Four-photon Rabi model with a Kerr term: can a converged truncation be trusted?

A doublet (σz = ±1, σ₊ = σ₋† = |↑⟩⟨↓|) couples to an untruncated oscillator a. In units of a's quantum,
H = a†a + 0.5σz + 0.036a†²a² + 0.02(a⁴ + a†⁴)(σ₊ + σ₋).
Among the states that H connects to |2,↓⟩ (two quanta), the lowest level seems to settle when a few are kept. Is that plateau the sector's ground energy?

Bounds are rounded outwards (lower ones down, upper ones up).

a⁴σ₊ annihilates |2,↓⟩, and a†⁴σ₊ and a†⁴σ₋ alternately generate |2,↓⟩, |6,↑⟩, |10,↓⟩, |14,↑⟩, |18,↓⟩, …. In this chain d(n) = ⟨n|H|n⟩ and β(n) = ⟨n−1|H|n⟩², counting sites from 0.
|8j+2,↓⟩: d(2j) = (8j+2) − 0.5 + 0.036(8j+2)(8j+1) = 2.304j² + 8.864j + 1.572, β(2j) = 0.0004(8j+2)(8j+1)(8j)(8j−1).
|8j+6,↑⟩: d(2j+1) = (8j+6) + 0.5 + 0.036(8j+6)(8j+5) = 2.304j² + 11.168j + 7.58, β(2j+1) = 0.0004(8j+6)(8j+5)(8j+4)(8j+3).
Thus d = 1.572, 7.58, 12.74, 21.052, 28.516, 39.132, 48.9, 61.82, … and β = 0, 0.144, 2.016, 9.6096, 29.376, 70.224, 143.52, 263.088, ….

Cut after sites 1, 2, 3, 4, 6 and 8, the chain gives the upper bounds 1.54812682, 1.54739508, 1.54736031, 1.54735815, 1.54735796 and 1.54735796.

Further along, a flat wave of alternating sign has about this energy:
n | (d(n) + d(n+1))/2 | β(n+1) | β(n+2) | mean d minus both √β
2 | 16.896 | 9.6096 | 29.376 | 8.38
4 | 33.824 | 70.224 | 143.52 | 13.5
10 | 112.256 | 1566.576 | 2210.88 | 25.7
20 | 335.136 | 20386.128 | 24529.824 | 35.7
40 | 1126.496 | 292875.792 | 322419.552 | 17.5
100 | 6265.376 | 10708470.864 | 11138372.256 | −344
200 | 24046.176 | 167556973.584 | 170914310.496 | −1972
400 | 94167.776 | 2651053275.024 | 2677588490.976 | −9066

Far out, d grows as 2.304j² and √β as 1.28j². Put the amplitudes 1, −1, … on the 20 sites from n = 2j, which have 19 links between them. The energy is (Σd − 2Σ√β)/20:
j | Σd | Σ√β ≥ | energy ≤
10 | 13064.64 | 5699.61 | 83.3
50 | 148258.24 | 73917.21 | 21.2
100 | 524610.24 | 268629.21 | −632.4
200 | 1968514.24 | 1022853.21 | −3859.6
1000 | 46697346.24 | 24567045.21 | −121837.2
Its leading term is (2.304 − 38·1.28/20)j² ≈ −0.128j², which tends to −∞. So H has no lower bound in this sector, and 1.54735796 is not a ground-state energy.

Longer cuts give 1.54735796 after site 60, −146.43 after site 100 and −1445 after site 200.